Randomly cut springs in a harmonic dimerized chain: the zero-point energy

Atoms of mass 1 on the infinite dimerized chain (odd and even bonds alternate) have one displacement x each. A site has 1 odd bond and 1 even bond. A bond costs ½K(x_i − x_j)², with K = 2 (odd) and 1 (even), and each site has a tether 2x². Independently, with probability 1/2, each odd bond is removed.
Bound the quantum ground-state energy per atom, e, with ħ = 1.

Bounds and ranges, including those in percent, are rounded outwards (lower ends down, upper ends up). Gaps and other percentages come from the printed bounds.

Let ξ = 1 or 0 be the factor on an odd bond's stiffness, so that ξ_k = ⟨ξᵏ⟩ = 1/2 for every k ≥ 1. With D the force-constant matrix in mass-weighted coordinates, e = ½ tr √D per atom. This is 1.305228 to 1.305229 if every ξ = 1, and 1.112372 to 1.112373 if every ξ = 0. It is jointly concave in the ξ's and, as a trace norm, jointly convex in their square roots. By Jensen's inequality, the uniform crystal with ξ = 1/2 gives e ≤ 1.2161, and that with ξ = 1/4 = ⟨√ξ⟩² gives e ≥ 1.1664. Raising one ξ lowers D^(−1/2), and with it the slope of e in any other, so e is also concave in the probability. Two pure domains thus give e ≥ 1/2 × 1.305228 + 1/2 × 1.112372 ≥ 1.2088.

At most μ₀ = 1 mode per atom can have ω > 0. The moments μ_k = tr Dᵏ per atom are sums over closed walks on the springs. Staying on one has the weight K(1/m_i + 1/m_j), and stepping to another at the same atom ±K/m (a tether is a spring with one end fixed). Using one odd bond j times brings a factor ξ_j:
μ₁ = 5 + 2ξ₁ = 6
μ₂ = 26 + 20ξ₁ + 8ξ₂ = 40
μ₃ = 140 + 156ξ₁ + 120ξ₂ + 32ξ₃ = 294
μ₄ = 776 + 1120ξ₁ + 1232ξ₂ + 8ξ₁² + 640ξ₃ + 128ξ₄ = 2338

Now 2e sums ω over the modes, and μ_k sums ω²ᵏ. By Hölder's inequality, e ≤ ½√(μ₀μ₁) ≤ 1.2248 and e ≥ ½√(μ₁³/μ₂) ≥ 1.1618. Polynomials that are nonnegative for ω ≥ 0 and have no odd power beyond ω, summed over the modes, do better:
(ω − 2)²(ω − 3)²(ω² + 10ω + 31) = ω⁶ − 32ω⁴ + 583ω² − 1500ω + 1116 ≥ 0, so 3000e ≤ 1116μ₀ + 583μ₁ − 32μ₂ + μ₃, or e ≤ 1.2094.
ω(ω − 2)²(ω − 3)²(31ω³ + 310ω² + 1111ω + 1500) = 31ω⁸ − 842ω⁶ + 8623ω⁴ − 50004ω² + 54000ω ≥ 0, so 108000e ≥ 50004μ₁ − 8623μ₂ + 842μ₃ − 31μ₄, or e ≥ 1.2053.

Such polynomials with n double roots need the moments up to μ_2n, and the best roots are Gauss nodes. The moments are exact, from an expansion in the fluctuations of ξ with the listed number of terms.
n | μ_2n/μ_(2n−1) | terms | e ≥ | e ≤ | gap/upper bound | seconds from n − 1 to n
2 | 7.95 | 11 | 1.20714 | 1.20913 | 0.16% | 0.002
3 | 8.75 | 23 | 1.208786 | 1.208857 | 0.0059% | 0.002
4 | 9.13 | 40 | 1.208849 | 1.208853 | 0.00033% | 0.002
In all, 1.208849 ≤ e ≤ 1.208853.

The random mixture lies 0.003% to 0.005% above two pure domains. At other probabilities, with n = 15:
probability | μ₁ | μ₂ | e ≥ | e ≤ | excess over domains
0.1 | 6.8 | 51.2 | 1.285961 | 1.285962 | 0.001% to 0.002%
0.25 | 6.5 | 47 | 1.257053 | 1.257054 | 0.003% to 0.004%
0.75 | 5.5 | 33 | 1.160624 | 1.160625 | 0.003% to 0.004%
0.9 | 5.2 | 28.8 | 1.131676 | 1.131677 | 0.001% to 0.002%